Stability against breakup of a biexciton with hole masses 10 and 1.5 and electron masses 5 and 1

Four point charges move in continuous three-dimensional space, with H = Σ pᵢ²/2mᵢ + Σᵢ<ⱼ qᵢqⱼ/rᵢⱼ and ħ = 1. Particles 1 to 4 have charges +1, −1, +1, −1 and masses 10, 5, 1.5, 1. E is the bottom of the spectrum, at zero total momentum. Labels such as 12 name groups of particles. Is there a bound state, and by how much?

All bounds are rounded outwards (lower ones down, upper ones up). Percentages come from the printed numbers and, except the first trial function's, are rounded down.

By the HVZ theorem the continuum starts at the lowest breakup into two fragments. A trial energy proves binding only against lower bounds on those. A fragment with no attraction counts as 0, and a pair with attraction −g/r and ν = 1/mᵢ + 1/mⱼ has −g²/(2ν). Triples are bounded below by a verified local energy (Barta) or by their pairs. Upper bounds come from Gaussians or from their own breakups. Rounded outwards:
12: g = 1, ν = 0.3, energy [−1.666667, −1.666666]
14: g = 1, ν = 1.1, energy [−0.454546, −0.454545]
23: g = 1, ν = 13/15, energy [−0.576924, −0.576923]
34: g = 1, ν = 5/3, energy −0.3
123: [−1.669180, −1.666666], not shown to be below its pair 12
124: [−1.669240, −1.666666], not shown to be below its pair 12
134: [−0.455370, −0.454545], not shown to be below its pair 14
234: [−0.577745, −0.576923], not shown to be below its pair 23

The breakups are:
fragments | their charges | energy
12 + 34 | 0, 0 | [−1.966667, −1.966666]
124 + 3 | −1, +1 | [−1.669240, −1.666666]
123 + 4 | +1, −1 | [−1.669180, −1.666666]
14 + 23 | 0, 0 | [−1.031470, −1.031468]
234 + 1 | −1, +1 | [−0.577745, −0.576923]
134 + 2 | +1, −1 | [−0.455370, −0.454545]
13 + 24 | +2, −2 | 0
The lowest is 12 + 34.

A first trial function is exp(−Σ aᵢⱼrᵢⱼ²), with a₁₂ = 3.1, a₁₄ = 0.0016, a₂₃ = 0.0025, a₃₄ = 0.10 and the rest zero. Its kinetic energy is (3/2)Σaν ≈ (3/2)(3.1 × 0.3 + 0.0016 × 1.1 + 0.0025 × 13/15 + 0.10 × 5/3) ≈ 1.651. Each ⟨1/r⟩ is √(8/(πΩ)), where Ω is the pair's resistance in a network of conductances aᵢⱼ: Ω₁₂ = 0.3225, Ω₁₃ = 245.5, Ω₁₄ = 247.7, Ω₂₃ = 245.5, Ω₂₄ = 247.6, Ω₃₄ = 9.903. The potential energy is −2.810 + 0.1018 − 0.1014 − 0.1018 + 0.1014 − 0.5071 ≈ −3.317. The total, about −1.666, is 15% short of −1.966667.

Sums of such Gaussians, with every aᵢⱼ locally optimized as a random search adds terms, under a growing cap on their widths, give in ball arithmetic the upper bounds U. Margins are relative, and rounded down.
Gaussians | U | margin below −1.966667 | seconds
1 | −1.6661 | −15.3% | 0.07
3 | −1.9038 | −3.20% | 0.3
8 | −1.9604 | −0.319% | 0.8
20 | −1.965989 | −0.0345% | 1.7
60 | −1.966555 | −0.00570% | 3.8
200 | −1.966603 | −0.00326% | 14

The best U stays 6.3×10⁻⁵ above the fragments' upper bound, with ⟨r₂₄⟩ = 93 in the last trial state. So no binding is found, though these bounds don't exclude it. A separate splitting of H into triples gives E ≥ −1.9896, so the binding energy is at most 0.0230.